Band bottom of a hexagonal array of antidots with space group P6₃

A particle in the infinite continuum has H = −∇²/(4π²) + V. The cell is spanned by two unit vectors 120° apart and a perpendicular one of length 1. With centres in fractional coordinates, V = 1.5 in balls of radius 0.16 centred at (1/3, 2/3, 0.1) and (2/3, 1/3, 0.6); V = 3 in balls of radius 0.13 centred at (1/30, 1/3, 0.8), (0.3, 29/30, 0.8), (1/3, 0.3, 0.3), (2/3, 0.7, 0.8), (0.7, 1/30, 0.3) and (29/30, 2/3, 0.3); and V = 0 elsewhere. Bound its least energy E₀.

Bounds are rounded outwards (lower ones down, upper ones up), and each term in a sum's upper bound is rounded up. Percentage widths come from the printed numbers.

The balls fill f = 2×(4π/3)×0.16³/(√3/2) ≈ 0.03962 and 6×(4π/3)×0.13³/(√3/2) ≈ 0.06376 of the cell. So ⟨V⟩ ≈ 0.25071, its variance is σ² ≈ 0.6001, and 0 ≤ E₀ ≤ 0.2508. Wave vectors are listed in the reciprocal basis, so exp(2πi G·r) is periodic for integers G = (h, j, l), and |G|² = (4/3)[h² + hj + j² + 0.75l²]. The ground state is periodic, and every wave but the constant has kinetic energy t = |G|² ≥ 1. Temple's bound is ⟨V⟩ − σ²/(1 − ⟨V⟩) ≥ −0.551, no better than min V. Capping all those t at 1 lowers H to 1 + V minus the projector on the constant. So E is a lower bound if 1 + V − E is positive, with harmonic mean at least 1. At E = 0.0732 that mean is 1/(0.03962/2.4268 + 0.06376/3.9268 + 0.89662/0.9268) ≈ 1.0000005.

The Fourier coefficients are V(G) = Σ V f F S, where F = 3(sin x − x cos x)/x³ at x = 2π|G| × radius, and S is the mean of exp(−2πi G·r) over the centres. Let w sum |V(G)|² over a set of equivalent G, so that by Parseval the w total σ². Among the first shells, it vanishes for (0, 0, 1). Off the constant, H ≥ t, so by the Schur complement any E below 1 with Σ w/(t − E) ≤ ⟨V⟩ − E is a lower bound. Try E = 0.1373, with F and w calculated from unrounded values:

G | count | t | x | F | S | w | w/(t − 0.1373) ≤
(1, 0, 0) | 6 | 4/3 | 1.16, 0.94 | 0.872, 0.914 | −0.5, 0.056 | 0.001545 | 0.00130
(1, 0, 1) | 12 | 7/3 | 1.54, 1.25 | 0.783, 0.853 | −0.509 − 0.701i, 0.093 − 0.030i | 0.01778 | 0.00810
(1, 1, 0) | 6 | 4 | 2.01, 1.63 | 0.650, 0.757 | 1, −0.481 | 0.00578 | 0.00150
(0, 0, 2) | 2 | 4 | 2.01, 1.63 | 0.650, 0.757 | 0.309 − 0.951i, −0.809 + 0.588i | 0.0268457 | 0.00695
(1, 1, 1) | 12 | 5 | 2.25, 1.83 | 0.578, 0.704 | 0, 0.786 − 0.256i | 0.14871 | 0.03059
(2, 0, 0) | 6 | 16/3 | 2.32, 1.89 | 0.555, 0.687 | −0.5, −0.132 | 0.006856 | 0.00132
(1, 0, 2) | 12 | 16/3 | 2.32, 1.89 | 0.555, 0.687 | −0.155 + 0.476i, −0.046 + 0.033i | 0.00629 | 0.00122

The remaining 0.3863, or 64% of σ², has t ≥ 19/3 and adds at most 0.06235. The total, 0.11333, is under ⟨V⟩ − E ≥ 0.11341, so E₀ ≥ 0.1373, which beats 0.0732.

Now keep all waves below t = Λ, and write [g] for a function's matrix in them. Schur's bound subtracts ([V²] − [V]²)/(Λ − E) from [V]. Capping the kinetic energy at Λ replaces [V] by [1/(Λ + V − E)]⁻¹ − Λ + E, since a positive g is at least [1/g]⁻¹. Either way, E is a lower bound if t plus that matrix has no eigenvalue below E.

waves | Λ | Ritz (upper) | Schur | capped | width/(⟨V⟩ − E₀) | time
1 | 1 | 0.26 | −0.24 | 0.07 | 332% | 3 ms
21 | 4 | 0.243 | 0.096 | 0.153 | 157% | 5 ms
59 | 19/3 | 0.209 | 0.163 | 0.172 | 65% | 11 ms
145 | 12 | 0.200 | 0.183 | 0.185 | 26% | 52 ms
405 | 25 | 0.1939 | 0.1896 | 0.1899 | 7.0% | 0.6 s
1057 | 44 | 0.1935 | 0.1914 | 0.1914 | 3.7% | 13 s

So 0.1914 ≤ E₀ ≤ 0.1935. The table's percentages take ⟨V⟩ − E₀ as 0.05721. From 145 waves on, the width falls about as Λ^−1.5. The Ritz state has kinetic energy 0.045, and 2.6% and 3.7% of its weight in the two sets of balls, which fill 4.0% and 6.4%.

Second-order perturbation theory has Σw/t ≈ 0.00116 + 0.00762 + 0.00145 + 0.00671 + 0.02974 + 0.00129 + 0.00118, plus at most 0.06100. Its energy, in [0.1405, 0.2016], isn't placed on either side of E₀ by these bounds.

At other strengths:

V scaled by | ⟨V⟩ | capped, one wave | E₀ from 405 waves
−1 | −0.2507 | −2.0931 | [−0.3576, −0.3483]
0.25 | 0.0627 | 0.0390 | [0.05811, 0.05843]
1 | 0.2507 | 0.0732 | [0.1899, 0.1939]
4 | 1.0028 | 0.0937 | [0.432, 0.462]